Contact forces on a line: energy bounds for AABBC with masses 1 : 2 : 1

Particles on a continuous line, at zero total momentum, have H = Σpᵢ²/2mᵢ − Σgᵢⱼ δ(xᵢ − xⱼ), with ħ = 1, masses m_A = 1, m_B = 2 and m_C = 1, and couplings g_AA = −1, g_AB = 2, g_AC = 4, g_BB = 3 and g_BC = 4. Like particles are bosons. Bound the bottom E of the spectrum of AABBC, and test its stability.

Bounds given as decimals are rounded outwards (lower ones down, upper ones up), and decimal values of ε down. Percentages come from the printed numbers.

Pairs. If the kinetic energy is shared out as Σaᵢⱼpᵢⱼ², with pᵢⱼ conjugate to xᵢ − xⱼ, each attractive pair contributes at least −g²/4a. With μ the reduced mass, the naive a = 1/(8μ) drops the pairs' overall motion, and Hall and Post's a = (mᵢ + mⱼ)/(2μΣm) does not. Their optimized version also mixes spectators' momenta into each pᵢⱼ (particles are numbered alphabetically). Percentages are gaps to the best upper bound, relative to its size.
The attractive pairs AB, AC, BB and BC get a = (3/16, 1/4, 1/8, 3/16) and E ≥ 4 × (−16/3) + 2 × (−16) − 18 + 2 × (−64/3) = −114 (136%), or a = (9/28, 2/7, 2/7, 9/28) and E ≥ 4 × (−28/9) + 2 × (−14) − 63/8 + 2 × (−112/9) = −1757/24 (51%). With p₁₃ = (p₁ − p₃)/2 − (3/13)p₂ − (11/52)p₄ − (5/26)p₅, p₁₅ = (p₁ − p₅)/2 − (11/54)p₂ − (1/6)(p₃ + p₄), p₃₄ = (p₃ − p₄)/2 and p₃₅ = (p₃ − p₅)/2 + (1/34)(p₁ + p₂) + (1/17)p₄, the shares can be a = (0.23339, 0.50614, 0.26609, 0.40130), rounded down, and E ≥ −61.34 (27%).

Orderings. Cut space into the orderings of the particles, and split each contact's g into shares y and y′ for the two orderings that meet there. In one ordering, give the particles numbers u that step up by y from left to right. Completing the squares |∂ᵢΨ + 2mᵢuᵢΨ|², with Σmu shifted to 0, absorbs those shares and leaves the energy ε = −2[Σmu² − (Σmu)²/Σm], so E ≥ min ε. One choice is y = g/2. Another is Barta's, 2mᵢuᵢ = −∂ᵢ ln ψ for ψ = exp(−Σκᵢⱼ|xᵢ − xⱼ|) with κ = μg, and then ε is ψ's local energy. Mirror images are counted together.
Here κ = −1/2 (AA), 4/3 (AB), 2 (AC), 3 (BB) and 8/3 (BC).
ordering | ε for y = g/2 | 2mu from ψ | its ε
AABBC | −202/7 | −25/6, −31/6, −3, 3, 28/3 | −841/12
AABCB | −377/7 | −25/6, −31/6, −3, 4, 25/3 | −1787/36
AACBB | −430/7 | −25/6, −31/6, −4/3, 7/3, 25/3 | −1499/36
ABABC | −236/7 | −25/6, −17/3, −5/2, 3, 28/3 | −2363/36
ABACB | −516/7 | −25/6, −17/3, −5/2, 4, 25/3 | −1627/36
ABBAC | −286/7 | −25/6, −17/3, 1/3, 1/6, 28/3 | −2171/36
ABBCA | −430/7 | −25/6, −17/3, 1/3, 16/3, 25/6 | −1427/36
ABCAB | −544/7 | −25/6, −17/3, 0, 3/2, 25/3 | −1267/36
ABCBA | −68 | −25/6, −17/3, 0, 17/3, 25/6 | −401/12
ACABB | −481/7 | −25/6, −16/3, −7/6, 7/3, 25/3 | −1523/36
ACBAB | −404/7 | −25/6, −16/3, −1/3, 3/2, 25/3 | −497/12
BAABC | −124/7 | −25/3, −3/2, −5/2, 3, 28/3 | −809/12
BAACB | −334/7 | −25/3, −3/2, −5/2, 4, 25/3 | −1691/36
BABAC | −264/7 | −25/3, −3/2, 1/3, 1/6, 28/3 | −745/12
BACAB | −88 | −25/3, −3/2, 0, 3/2, 25/3 | −1331/36
BBAAC | −166/7 | −25/3, −7/3, 7/6, 1/6, 28/3 | −2267/36
Halving is limited by BACAB, where u = (0, 1, 3, 5, 6) and E ≥ −2[107 − 21²/7] = −88 (82%). Barta's choice is limited by AABBC, and gives E ≥ −841/12 (45%).

Best shares. Maximizing min ε, with y + y′ ≥ g at each contact, is a convex problem, whose solution is rounded here. The last column compares its multipliers with the orderings' probabilities in the best one-term trial state, each rounded so that they add up to 1.
ordering | y | ε | probability
AABBC | −0.5, 1.5, 1.5, 3 | −48.86 | 0.087 / 0.068
AABCB | −0.5, 1.6, 2.23, 1 | −48.97 | 0.069 / 0.065
AACBB | −0.5, 1.68, 1.77, 1.5 | −48.84 | 0.071 / 0.071
ABABC | 0.67, 0.5, 1.63, 3.06 | −48.82 | 0.073 / 0.064
ABACB | 0.74, 0.4, 2.57, 0.94 | −49.01 | 0.059 / 0.061
ABBAC | 0.76, 1.5, 0.37, 3.48 | −48.83 | 0.088 / 0.079
ABBCA | 0.94, 1.5, 2.37, 0.52 | −48.84 | 0.121 / 0.139
ABCAB | 0.88, 1.54, 1.43, 1 | −48.74 | 0.062 / 0.073
ABCBA | 1, 1.63, 1.63, 1 | −48.93 | 0.055 / 0.068
ACABB | 0.21, 2.32, 0.89, 1.5 | −48.75 | 0.065 / 0.068
ACBAB | 0.33, 2.46, 1.11, 1.06 | −48.96 | 0.068 / 0.075
BAABC | 1.33, −0.5, 1.79, 3.11 | −48.79 | 0.039 / 0.034
BAACB | 1.26, −0.5, 2.8, 0.89 | −48.99 | 0.032 / 0.033
BABAC | 1.24, 0.85, 0.21, 3.67 | −48.87 | 0.048 / 0.043
BACAB | 1.12, 1.2, 1.2, 1.12 | −48.82 | 0.017 / 0.020
BBAAC | 1.5, 1.15, −0.5, 3.79 | −48.92 | 0.046 / 0.039
So E ≥ −49.01, and with six decimals in y, E ≥ −48.87 (1.1%, 0.1 s).

Upper bounds. The state exp(−Σ c × gap between neighbours) is continuous if each rate c depends only on the two groups that the gap separates, and an ordering then has weight Π1/c, as does its mirror image.
Barta's ψ has c = 25/6 (A|ABBC), 25/3 (B|AABC), 28/3 (C|AABB), 28/3 (AA|BBC), 59/6 (AB|ABC), 19/2 (AC|ABB), 32/3 (BB|AAC) and 37/3 (BC|AAB), and the weighted mean of its ε gives E ≤ −47.46. Rates (4.7, 8.7, 8.3, 9.4, 10, 9.7, 11, 12) give −48.08, and a sum of six such terms gives −48.33 (11 s).

Result. The same method bounds the fragments, whose energies are the break-up thresholds. For the whole cluster, −48.87 ≤ E ≤ −48.33. The thresholds obey E(ABBC) ≥ −35.27, E(AABC) ≥ −21.53, E(BBC) + E(AA) ≥ −20.41 and E(ABC) + E(AB) ≥ −15.17, and the rest are no lower than the last, so AABBC is stable by at least 13.